Order of two Bloch levels at Γ in a body-centred cubic lattice with space group Ia3̄

A particle in the infinite continuum has H = −∇² + V, with

V = −0.5 C₁ + C₂
C₁ = cos 2x + cos 2y + cos 2z
C₂ = sin 2x cos y sin z + cyclic

Lengths are in units of a/2π and energies of (2πħ/a)²/2m, for a cube of side a. Reciprocal vectors G = (h, j, l) have integer entries with h + j + l even, and |G|² = h² + j² + l².

At Bloch vector k = (0, 0, 0), sector A is even under (x, y, z) → (−x, y, z + π) and (x, y + π, −z), and odd under (x + π, −y, z). Sector B is odd under (x + π, −y, z) and (−z, x, y + π). Bound their lowest levels, E_A and E_B, and Δ = E_B − E_A. “+ cyclic” adds the two images, under x → y → z → x, of all the terms before it in its sum.

Bounds are rounded outwards (lower ones down, upper ones up). Percentages, and bounds on Δ for this V, come from the printed numbers.

Term by term V ≥ −(0.5×3 + 1×3) = −4.5, and subdividing the cell proves V ≥ v = −1.51.

Sector A has symmetrized waves of kinetic energy 2, 4, 6, …, of which 16 are needed.

function | kinetic energy t | mean square
f₁ = sin x cos z | 2 | 1/4
f₂ = sin 2y | 4 | 1/2
f₃ = sin 2x sin y sin z | 6 | 1/8
f₄ = sin x cos 2y cos z | 6 | 1/8
f₅ = cos x cos y sin 2z | 6 | 1/8
f₆ = cos 2x sin 2y | 8 | 1/4
f₇ = sin 2y cos 2z | 8 | 1/4
f₈ = sin 3x cos z | 10 | 1/4
f₉ = sin x cos 3z | 10 | 1/4
f₁₀ = cos 2x sin 2y cos 2z | 12 | 1/8
f₁₁ = cos 3x cos y sin 2z | 14 | 1/8
f₁₂ = sin 2x sin 3y sin z | 14 | 1/8
f₁₃ = sin 2x sin y sin 3z | 14 | 1/8
f₁₄ = cos x cos 3y sin 2z | 14 | 1/8
f₁₅ = sin 4y | 16 | 1/2
f₁₆ = sin x cos 4y cos z | 18 | 1/8

C₁f₁ = f₄ + (1/2) f₈ + (1/2) f₉
C₂f₁ = (1/4) f₂ + (1/4) f₃ + (1/4) f₅ − (1/4) f₆ + (1/4) f₇ − (1/4) f₁₀ − (1/4) f₁₁ + (1/4) f₁₃
Vf₁ = 0.25 f₂ + 0.25 f₃ − 0.5 f₄ + 0.25 f₅ − 0.25 f₆ + 0.25 f₇ − 0.25 f₈ − 0.25 f₉ − 0.25 f₁₀ − 0.25 f₁₁ + 0.25 f₁₃
C₁f₂ = f₆ + f₇ + (1/2) f₁₅
C₂f₂ = (1/2) f₁ + (1/2) f₃ + (1/2) f₅ + (1/2) f₁₂ − (1/2) f₁₄ − (1/2) f₁₆
Vf₂ = 0.5 f₁ + 0.5 f₃ + 0.5 f₅ − 0.5 f₆ − 0.5 f₇ + 0.5 f₁₂ − 0.5 f₁₄ − 0.25 f₁₅ − 0.5 f₁₆

So f₁ has energy θ = 2, and squared couplings (after normalization) w₂ = 0.25²×2 = 0.125, w₃ = 0.25²/2 = 0.03125, w₄ = 0.5²/2 = 0.125, w₅ = 0.25²/2 = 0.03125, w₆ = 0.25² = 0.0625, w₇ = 0.25² = 0.0625, w₈ = 0.25² = 0.0625, w₉ = 0.25² = 0.0625, w₁₀ = 0.25²/2 = 0.03125, w₁₁ = 0.25²/2 = 0.03125 and w₁₃ = 0.25²/2 = 0.03125. Orthogonal to f₁ and f₂, H ≥ t + v ≥ 6 − 1.51 = 4.49. So E = 1.824 is a lower bound if the Schur complement of H − E on f₁ and f₂ is nonnegative. Each other function lowers that by at most the product of its couplings over t + v − E, which leaves 1/4 × [[a, b], [b, c]], with
a = 0.176 − 0.1875/2.666 − 0.125/4.666 − 0.125/6.666 − 0.03125/8.666 − 0.0625/10.666 ≥ 0.0506
c = 4.352 − 0.25/2.666 − 0.5/4.666 − 0.25/10.666 − 0.125/12.666 − 0.125/14.666 ≥ 4.1092
|b| = |0.5 − 0.125/2.666| ≤ 0.4532
As a > 0 and ac ≥ b², E_A ≥ 1.824. From above, f₁ + u f₂ has energy (2 + u + 8 u²)/(1 + 2 u²), and u = −0.12 gives E_A ≤ 1.940.

Sector B starts at t = 2, 6, 10, …, of which ten are needed.

function | t | mean square
g₁ = sin(x + y) + sin(x − y) + cyclic | 2 | 3
g₂ = cos 2x sin y cos z + cyclic | 6 | 3/8
g₃ = sin(3x + y) + sin(3x − y) + cyclic | 10 | 3
g₄ = sin(3x + z) − sin(3x − z) + cyclic | 10 | 3
g₅ = sin 2x sin 2y sin 2z | 12 | 1/8
g₆ = cos 3x cos 2y sin z + cyclic | 14 | 3/8
g₇ = sin 3x cos y cos 2z + cyclic | 14 | 3/8
g₈ = cos 4x sin y cos z + cyclic | 18 | 3/8
g₉ = sin 3x cos 3y cos 2z + cyclic | 22 | 3/8
g₁₀ = sin 4x sin 2y sin 2z + cyclic | 24 | 3/8

C₁g₁ = 2 g₂ + (1/2) g₃ + (1/2) g₄
C₂g₁ = (1/2) g₁ + (1/4) g₃ − (1/4) g₄ + (3/2) g₅ − (1/2) g₆ − (1/2) g₇
Vg₁ = 0.5 g₁ − g₂ − 0.5 g₄ + 1.5 g₅ − 0.5 g₆ − 0.5 g₇
C₁g₂ = (1/4) g₁ + (1/2) g₆ + (1/2) g₇ + (1/2) g₈
C₂g₂ = −(1/4) g₂ + (1/8) g₃ + (1/8) g₄ − (1/4) g₉ + (1/8) g₁₀
Vg₂ = −0.125 g₁ − 0.25 g₂ + 0.125 g₃ + 0.125 g₄ − 0.25 g₆ − 0.25 g₇ − 0.25 g₈ − 0.25 g₉ + 0.125 g₁₀

Here θ = 2 + 0.5 = 2.5, and w₂ = 1²/8 = 0.125, w₄ = 0.5² = 0.25, w₅ = 1.5²/24 = 0.09375, w₆ = 0.5²/8 = 0.03125 and w₇ = 0.5²/8 = 0.03125. Keeping g₁ and g₂, with E = 2.407 below 10 − 1.51:
a = 0.093 − 0.25/6.083 − 0.09375/8.083 − 0.0625/10.083 ≥ 0.0341
c = 0.417875 − 0.03125/6.083 − 0.015625/10.083 − 0.0078125/14.083 − 0.0078125/18.083 − (1/512)/20.083 ≥ 0.4101
|b| = |−0.125 + 0.0625/6.083 − 0.03125/10.083| ≤ 0.1179
As a > 0 and ac ≥ b², E_B ≥ 2.407. From above, g₁ + u g₂ has energy (2.5 − 0.25 u + 0.71875 u²)/(1 + 0.125 u²), and u = 0.3 gives E_B ≤ 2.462.

So far 0.467 ≤ Δ ≤ 0.638, which already puts A lower. Now let P project on a sector's n functions of least kinetic energy, listed above or not. Ritz's upper bound ignores the rest. Schur's lower bound keeps the couplings to them, but lowers V to −1.51 among them. Aronszajn's lowers W = V + 1.51 ≥ 0 to WP(PWP)⁻¹PW, and also bounds the second level, which Temple's inequality needs.

sector | n | Ritz (upper) | Schur | Aronszajn | Temple | (upper − best lower)/splitting | time
A | 1 | 2.00 | 1.71 | 1.75 | 1.04 | 44% | 5 ms
A | 5 | 1.901 | 1.844 | 1.847 | 1.723 | 9.6% | 5 ms
A | 16 | 1.85674 | 1.85613 | 1.85614 | 1.85238 | 0.11% | 6 ms
A | 39 | 1.8562025 | 1.8561941 | 1.8561942 | 1.8560882 | 0.0015% | 9 ms
B | 1 | 2.50 | 2.38 | 2.38 | 2.24 | 21% | 5 ms
B | 4 | 2.435 | 2.415 | 2.415 | 2.380 | 3.6% | 5 ms
B | 9 | 2.41834 | 2.41814 | 2.41814 | 2.41715 | 0.036% | 5 ms
B | 20 | 2.4181608 | 2.4181592 | 2.4181592 | 2.4181459 | 0.00028% | 6 ms

Hence 0.5619567 ≤ Δ ≤ 0.5619666, and A is lower. Among all the levels at this k (uncertified), E_A is shared by bands 7 to 9 and E_B is band 10.

First-order perturbation theory gives Δ = 0.5. Second order gives 2 − 0.125/2 − 0.1875/4 − 0.125/6 − 0.125/8 − 0.03125/10 − 0.0625/12 ≈ 1.84583 for A, which is provably too low, by about 1.8% of |Δ|. For B it gives 2.5 − 0.125/4 − 0.25/8 − 0.09375/10 − 0.0625/12 ≈ 2.42292, which is provably too high, by about 0.85% of |Δ|.

With λV in place of V, the two unrounded second-order sums predict Δ ≈ 0.5 λ + 0.07708 λ².

λ | predicted | certified Δ
−1 | −0.423 | [−0.415, −0.414]
0.25 | 0.130 | [0.129, 0.130]
0.5 | 0.269 | [0.267, 0.268]
1 | 0.577 | [0.561, 0.562]
2 | 1.31 | [1.17, 1.18]
4 | 3.23 | [2.19, 2.20]